Ising complete graph of five spins with a mode that reaches one spin

With Pauli matrices X, Y, Z, and no cut-off on the quanta, whose energy is the unit,
H = h + a†a + gV(a + a†), g = 1.5,
h = X₁ + X₂ + X₃ + X₄ + X₅ + Z₁Z₂ + Z₁Z₃ + Z₁Z₄ + Z₁Z₅ + Z₂Z₃ + Z₂Z₄ + Z₂Z₅ + Z₃Z₄ + Z₃Z₅ + Z₄Z₅,
V = Z₂.
Enclose the lowest energy E.

Bounds are rounded outwards (lower ones down, upper ones up). Gaps come from the printed numbers.

h has the lowest level −6.036. With |A|² = A†A, dropping |a + gV|² leaves h − 2.25V² ≥ −8.286, where
V² = 1.
The bound ignores the commutators
C = [h, V] = −2iY₂,
D = [V, C] = −4X₂,
C†C = 4.

Eigenstates have ⟨[H, Va]⟩ = ⟨(C − V)a − gV²⟩ = 0. Adding cg times this and its adjoint turns the square into |a + g(1 − c)V − gcC|², and leaves h − g²[(1 + c²)V² − c(1 − c)D + c²C†C]. Its lowest level, a lower bound on E for any c, is at least −8.061 at c = 0.03, −7.932 at 0.05, −7.688 at 0.1, −7.793 at 0.15 and −8.239 at 0.2 (near the best of eleven values tried, 10 ms in all). For c = 0.1 the operator is
h − 2.2725V² + 0.2025D − 0.0225C†C = −2.3625 + X₁ + X₃ + X₄ + X₅ + 0.19X₂ + Z₁Z₂ + Z₁Z₃ + Z₁Z₄ + Z₁Z₅ + Z₂Z₃ + Z₂Z₄ + Z₂Z₅ + Z₃Z₄ + Z₃Z₅ + Z₄Z₅.

The adiabatic bound works with the coordinate q = (a + a†)/2 instead. The zero-point energy of an oscillator of frequency κ gives a†a ≥ (1 − κ²)q² − (1 − κ)/2, and what is left can be minimized at each q. The lowest level of h + 3qV is concave in q, so it lies above its chords, and its slope is at most 3 in size. At q = 0, ±0.25, …, ±1.75 it is at least −6.036, −6.324, −6.916, −7.596, −8.308, −9.033, −9.766, −10.503. With κ = 0.1 the worst piece is −5.368 − 2.932q + 0.99q² − 0.45, at q ≈ 1.481, so E ≥ −7.989. A finer and wider grid gives −7.988 at κ = 0.1, and a coherent state at q = 1.5 gives E ≤ −7.515.

Ritz gives −6.704 with 1 quantum, −7.051 with 2, −7.413 with 4 and −7.5376 with 8. From below, E ≥ x if every 32×32 pivot Fₙ = h + n − x − (n + 1)g²VFₙ₊₁⁻¹V is positive, where a completed square shows Fₙ ≥ n/2 for large n. With that and Ritz at 26 quanta, E is in [−7.5396868, −7.5396867] (80 ms). Relative to the shift from h's level (≈ 1.50) the gaps are 50% (square), 9.9% (commutator) and 30% (adiabatic).

uncertified means | h | D
lowest level at c = 0 | −6.04 | 3.63
at c = 0.1 | −6.00 | 3.36
Ritz state, with ⟨a†a⟩ ≈ 2.0 | −5.40 | 0.95

As g varies, with the lower bounds on the left:
g | square | commutator (c) | adiabatic (κ) | E | coherent state
0.375 | −6.177 | −6.124 (0.2) | −6.127 (0.82) | [−6.090, −6.089] | −6.035
0.75 | −6.599 | −6.389 (0.2) | −6.429 (0.45) | [−6.278, −6.277] | −6.073
1.125 | −7.302 | −6.844 (0.2) | −7.046 (0.2) | [−6.708, −6.707] | −6.598
1.5 | −8.286 | −7.688 (0.1) | −7.988 (0.1) | [−7.540, −7.539] | −7.515
2.25 | −11.099 | −10.325 (0.05) | −10.765 (0.05) | [−10.279, −10.278] | −10.274
3 | −15.036 | −14.248 (0.03) | −14.693 (0.05) | [−14.196, −14.195] | −14.194